Two spinless fermions in a quartic double well, in one dimension

Two spinless fermions (ħ = m = 1) move in the continuum on the whole line, in the potential v(x) = 0.02x⁴ − 0.08x². They have the Gaussian repulsion w(r) = 0.5 exp(−r²). E is the lowest level, and E′ the second level.

Bounds, including those on v, orbital energies and Onsager's cost, are rounded outwards (lower ones down, upper ones up); a tiny safety margin can shift even round values. Tabulated gaps come from the printed numbers.

Cutting the line at ±6 with Neumann conditions can only lower E, and v ≥ 23.039 outside. With one or two particles out there, their repulsion dropped and the rest bounded as below, the energy is at least 0.082 + 23.039 = 23.121 or 2 × 23.039 = 46.078. So a lower bound for |x| < 6 holds on the whole line, up to 23.121.

Inside the cuts, orbitals 1 to 4 have energies of at least 0.0826, 0.4176, 0.9687, 1.6112. Dropping w gives E ≥ 0.0826 + 0.4176 = 0.5002.

Onsager: w is positive definite, so the two particles with countercharges 0.7 and 0.7 at −1.25 and 1.25 have energy ≥ 0, self-terms included. In place of their repulsion, v gains 0.7w(|x + 1.25|) + 0.7w(|x − 1.25|), at a cost of ½(2 + 0.7² + 0.7²)w(0) + 0.49w(2.5) ≤ 0.746. The new levels inside the cuts give E ≥ 0.324 + 0.649 − 0.746 = 0.227, worse than dropping w.

A preliminary trial state gives E ≤ 0.53. Bazley's inequality w ≥ P[P(w + c)⁻¹P]⁻¹P − c holds for any projection P and shift c > 0. If P keeps the orbital products with energy under the cutoff 0.53 + c, all others stay at or above 0.53, and a finite matrix gives the bound. For the orbitals (1,2) alone, ⟨w⟩ ≈ 0.132 − 0.103 ≈ 0.029 would become 1/1.911 − 0.5 ≈ 0.023 at c = 0.5. The cutoff 1.03 keeps one state and gives 0.523. The final trial state's main configurations in the first eight orbitals have these uncertified weights.
orbitals | energy | in that matrix's lowest state | in the final trial state
(1,2) | 0.0826 + 0.4176 = 0.5002 | 1.0000 | 0.9982
(2,3) | 0.4176 + 0.9687 = 1.3863 | left out | 0.0013
(3,4) | 0.9687 + 1.6112 = 2.5799 | left out | 0.0002
all others | – | under 0.0005 | 0.0003

Rayleigh–Ritz with walls at ±6 gives upper bounds, and gaps are relative to w's effect, 0.0277.
c | cutoff | Neumann states | lower | upper | gap | time
0.5 | 1.03 | 1 | 0.5236 | 0.5303 | 24% | 20 ms
1 | 1.53 | 3 | 0.5261 | 0.5290 | 10% | 20 ms
3 | 3.53 | 10 | 0.52767 | 0.52828 | 2.2% | 20 ms
7 | 7.53 | 32 | 0.527859 | 0.527897 | 0.14% | 30 ms
15 | 15.53 | 91 | 0.5278681 | 0.5278708 | 0.0097% | 30 ms
At the fixed cutoff 7.53, c = 0.35 gives 0.527375, c = 3.5 gives 0.527826, c = 7 gives 0.527859 and c = 7.7 gives only the omitted states' 7.53 − 7.7 = −0.17. Altogether 0.5278681 ≤ E ≤ 0.5278708. Even without w, the enclosures of the orbital energies would leave a gap of 2.1×10⁻⁶.

The same method encloses the other states.
state | bound without w (inside the cuts) | main orbitals and weight | lower | upper | minus E
second level | 1.0513 | (1,3), over 99% | 1.0969070 | 1.0969100 | [0.5690362, 0.5690419]
third level | 1.3863 | (2,3), over 99% | 1.4358949 | 1.4358997 | [0.9080241, 0.9080316]

Other repulsions give:
w | E | E′ − E
0.05 exp(−r²) | [0.50334, 0.50335] | [0.55292, 0.55295]
0.125 exp(−r²) | [0.50769, 0.50770] | [0.55574, 0.55576]
0.25 exp(−r²) | [0.51470, 0.51471] | [0.56030, 0.56033]
0.75 exp(−r²) | [0.53999, 0.54001] | [0.57721, 0.57725]